Two-sided bounds on the π ionization energies of oxazole

Oxazole, C₃H₃NO, is the planar ring O–CH–N–CH–CH, numbered 1 to 5 in that order. The ring atoms lie on a circle in the yz plane, with z pointing from its centre to O1 and numbers increasing from +z towards +y, and outside bonds are radial. It has O1–C2 = 1.35, C2–N3 = 1.30, N3–C4 = 1.37, C4–C5 = 1.38, C5–O1 = 1.34 and C–H = 1.09 Å. Ĥ is the Coulomb Hamiltonian of 6 π electrons (30 more are frozen) in 5 orbitals: π₁² π₂² π₃² of Hartree–Fock (RHF) in cc-pVDZ, and the 2 virtual π combinations closest to the STO-3G space. Its rounded integrals define a finite-basis problem, not the continuum one. Energies are in eV, with totals counted from E(RHF) = −244.641 Eh. The Fock levels are π₁ −18.01 (57% on O1), π₂ −12.16 (46% on N3), π₃ −9.18 (40% on C5), π₄ 6.41 (37% on C2) and π₅ 8.93 (39% on C4). Percentages are uncertified weights of orbitals on atoms and, below, of vectors in excitations i → a of the RHF determinant (only the largest are listed).

ψ is the lowest of 50 ¹A′ states (in Cs). Bound the vertical ionization energies I₁ ≤ I₂ ≤ …, counted within each symmetry, to ²A″ states of C₃H₃NO⁺ in the same orbitals, with trial spaces of up to n + 1 holes and n particles (1h, 2h1p, …) and sharp floors under higher levels. Bounds are rounded outwards. Widths are taken from the printed bounds; other table entries, intermediate steps and diagnostics use unrounded values.

As exceptions, the intervals for I + ε and comparisons between bounds come from the printed numbers. In the tables, the Ritz value θ₁ is an upper bound, and so is rounded up.

A converged Temple bound fixes ψ's energy at −1.4397. Counted from there, Ritz values θ_j are upper bounds on I_j. Let W be the Gram matrix of their residuals, with W₁₁ = σ₁². Let β_m be level m + 1, rounded down after an untimed diagonalization and proved by a Cholesky factorization, so that I_(m+1) ≥ β_m. If θ_m < β_m, the eigenvalues of the m×m matrix θ_j δ_jk − W_jk/√((β_m − θ_j)(β_m − θ_k)) are lower bounds on I₁ to I_m (Lehmann; Temple for m = 1).

²A″ has 75 states, beginning with 94% π₃ hole, 88% π₂ hole, 40% π₃² → π₄ and 41% π₃² → π₄, and β₁ = 11.63, β₂ = 15.37 and β₃ = 17.46. The bare π₃ hole has θ = 9.179 + 1.440, and 25% of its variance is from 2h1p terms; its largest part is 16% π₂² π₃ → π₅². At 3h2p, θ₁ = 9.500, θ₂ = 11.705, W₁₁ = 1.293, W₂₂ = 2.645 and |W₁₂| = 0.04892. Temple gives I₁ ≥ 9.500 − 1.293/(11.63 − 9.500) ≈ 8.89. For m = 2 the diagonal is 9.500 − 1.293/5.870 = 9.28 and 11.705 − 2.645/3.665 = 10.98, and the coupling 0.04892/√(5.870×3.665) = 0.0105, so I₁ ≥ 9.27 and I₂ ≥ 10.98.
space | size | ms | θ₁ | σ₁ | I₁ ≥ (m = 1) | I₁ ≥ (m = 2) | I₁ ≥ (m = 3) | I₂ without β₁
1h | 3 | 0.5 | 10.62 | 4.94 | −13.51 | −6.80 | – | [5.51, 13.61]
2h1p | 21 | 0.5 | 10.22 | 4.37 | −3.23 | 4.26 | −1.88 | [7.64, 12.65]
3h2p | 54 | 0.7 | 9.50 | 1.14 | 8.89 | 9.27 | 9.33 | [11.12, 11.71]
4h3p | 72 | 0.8 | 9.470 | 0.515 | 9.346 | 9.424 | 9.436 | [11.51, 11.65]
At 4h3p, m = 3 is 3.6 times as tight as Temple.

The best bounds, including those from β, compare with Koopmans' theorem (ε is the Fock level, as rounded) as follows, for the distinct tabulated levels enclosed to within 2 eV:
state | largest part | I | width/I | Koopmans' −ε | I + ε
1 ²A″ | 94% π₃ hole | [9.436, 9.470] | 0.36% | 9.18 | [0.256, 0.290]
2 ²A″ | 88% π₂ hole | [11.63, 11.65] | 0.17% | 12.16 | [−0.53, −0.51]